The 2sσ level of LiHe⁴⁺ at R = 1.5 bohr

An electron in ℝ³ has H = −½Δ − 3/r_A − 2/r_B in atomic units, with A and B fixed 1.5 apart. In ξ = (r_A+r_B)/1.5 and η = (r_B−r_A)/1.5, 2sσ has axial angular momentum m = 0, one node in ξ and no node in η. We enclose the 2sσ eigenvalue E.

Bounds are rounded outwards (lower ones down, upper ones up). Gaps and percentages come from the printed numbers, unless stated otherwise.

At R = 0 the level is the 2s state of charge 5, at −25/8. At large R, 2sσ becomes A's n = 2 parabolic state with n₁ = 1, n₂ = 0, at −9/8.

With E = −(8/9)p², 2r_Ar_B(H−E) splits into
X = −∂(ξ²−1)∂ + p²(ξ²−1) − 7.5ξ on ξ > 1 and Y = −∂(1−η²)∂ + p²(1−η²) − 1.5η on |η| < 1.
Let α be X's second eigenvalue, and β Y's lowest. Both grow with p, and they cancel at the p of 2sσ. So any p and λ with α ≥ λ ≥ −β prove E ≥ −(8/9)p², and the reverse inequalities prove the reverse.

For a lower bound take p = 1.49 and λ = −0.85, and put ν = 7.5/2p = 375/149 and x = 2.98(ξ−1). Expand in Laguerre functions, f = e^(−x/2) Σ cₖLₖ(x). X is the diagonal 5.96(k+1/2) − ν(ν−1) − 7.5, plus D†D with D = x d/dx + x/2 − 226/149. D†D is a sum of squares that link neighbouring k. Dropping the squares that reach k ≥ 3 can only lower X + 0.85. It leaves a diagonal tail ≥ 10.3 and this form, exact in the proof and rounded here:
−7.487c₀² − 1.527c₁² + 4.433c₂² + (1.517c₀ + c₁)² + (0.5168c₁ + 2c₂)².
Gaussian elimination, here and below on the exact form, gives the pivots −5.19 (c₀), 0.183 (c₁), 2.60 (c₂). Each negative one counts an eigenvalue under λ, and with one negative pivot, α ≥ −0.85.

On series Σ (2l+1)uₗPₗ(η) of Legendre polynomials, Y − 0.85 has the form Σ [(2l+1)(l²+l−2.35)uₗ² + 1.5(l+1)(uₗ−uₗ₊₁)² + 2.2201(l+1)(l+2)(uₗ−uₗ₊₂)²/(2l+3)]. Dropping the squares that reach l ≥ 4 leaves a tail ≥ 17.65 and this symmetric 4×4 band matrix:
l | diagonal | to l+1 | to l+2 | pivot
0 | 0.6301 | −1.5 | −1.480 | 0.630
1 | 6.114 | −3 | −2.664 | 2.54
2 | 27.23 | −4.5 | – | 7.02
3 | 74.71 | – | – | 53.6
With no negative pivot, β ≥ 0.85 and E ≥ −(8/9)(1.49)² ≥ −1.974.

For an upper bound keep every square, but set the coefficients with k ≥ 3 or l ≥ 4 to zero, which can only raise α and β. At p = 1.475, λ = −0.9 and ν = 150/59, X + 0.9 gives
−7.571c₀² − 1.671c₁² + 4.229c₂² + (1.542c₀ + c₁)² + (0.5424c₁ + 2c₂)² + (−0.4576c₂)²,
with pivots −5.19 (c₀), 0.0810 (c₁), −6.08 (c₂), so α < −0.9. Y − 0.9 gives Σ [(2l+1)(l²+l−2.4)uₗ² + 1.5(l+1)(uₗ−uₗ₊₁)² + 2.175625(l+1)(l+2)(uₗ−uₗ₊₂)²/(2l+3)], which is about −23 at (u₀, u₁, u₂, u₃) = (50, 15, 4, 1). So β < 0.9 and E < −1.933.

Keeping N Laguerre and L Legendre terms, and tuning p, gives these bounds on E. The spreads are the distances between the two bounds on α, and on β, at the true p.
N | L | α spread | β spread | lower | upper | gap/(−E) | time
0 | 0 | – | – | −3.04 | none | – | 8 ms
3 | 2 | 0.003 | 2 | −2.33 | −1.91 | 22% | 10 ms
3 | 4 | 0.003 | 0.02 | −1.9532 | −1.9475 | 0.29% | 7 ms
4 | 6 | 0.0001 | 2×10⁻⁵ | −1.947996 | −1.947958 | 0.0020% | 7 ms
5 | 8 | 1×10⁻⁵ | 5×10⁻⁹ | −1.9479742 | −1.9479716 | 0.00013% | 10 ms
6 | 8 | 1×10⁻⁶ | 5×10⁻⁹ | −1.94797287 | −1.94797259 | 1.4×10⁻⁵% | 8 ms
8 | 8 | 2×10⁻⁸ | 5×10⁻⁹ | −1.9479727173 | −1.9479727107 | 3.4×10⁻⁷% | 10 ms
The first row, with no squares, solves 6p + 3.75/p − 14.0625/p² = 9. With long cuts but one whole group of squares omitted, the bound is −2.28 without p²(1−η²) (17% too low), −2.27 without D†D (17% too low) and −2.18 without 1.5(1−η) (12% too low).

Uncertified, the eigenfunctions of X and Y for 2sσ have ⟨ξ⟩ = 1.941, ⟨ξ²⟩ = 4.549, ⟨η⟩ = 0.537 and ⟨η²⟩ = 0.482. So ⟨1/r_A⟩ = (4/3)(1.941 + 0.537)/(4.549 − 0.482) = 0.812, ⟨1/r_B⟩ = (4/3)(1.941 − 0.537)/(4.549 − 0.482) = 0.460. Their unrounded values give ⟨−½Δ⟩ = 1.41 and, by the virial theorem, dE/dR = 0.36.

Changing B's charge at R = 1.5, cuts that reach a gap of 0.01% before rounding give:
Z_B | p | N | L | E
0 | 1.1 | 2 | 6 | [−1.1251, −1.1249]
0.5 | 1.2 | 4 | 6 | [−1.3173, −1.3172]
1 | 1.3 | 4 | 6 | [−1.5174, −1.5172]
1.5 | 1.4 | 4 | 6 | [−1.7265, −1.7263]
2 | 1.5 | 4 | 6 | [−1.9480, −1.9479]
2.5 | 1.6 | 4 | 5 | [−2.1919, −2.1917]
3 | 1.7 | 4 | 3 | [−2.4864, −2.4863]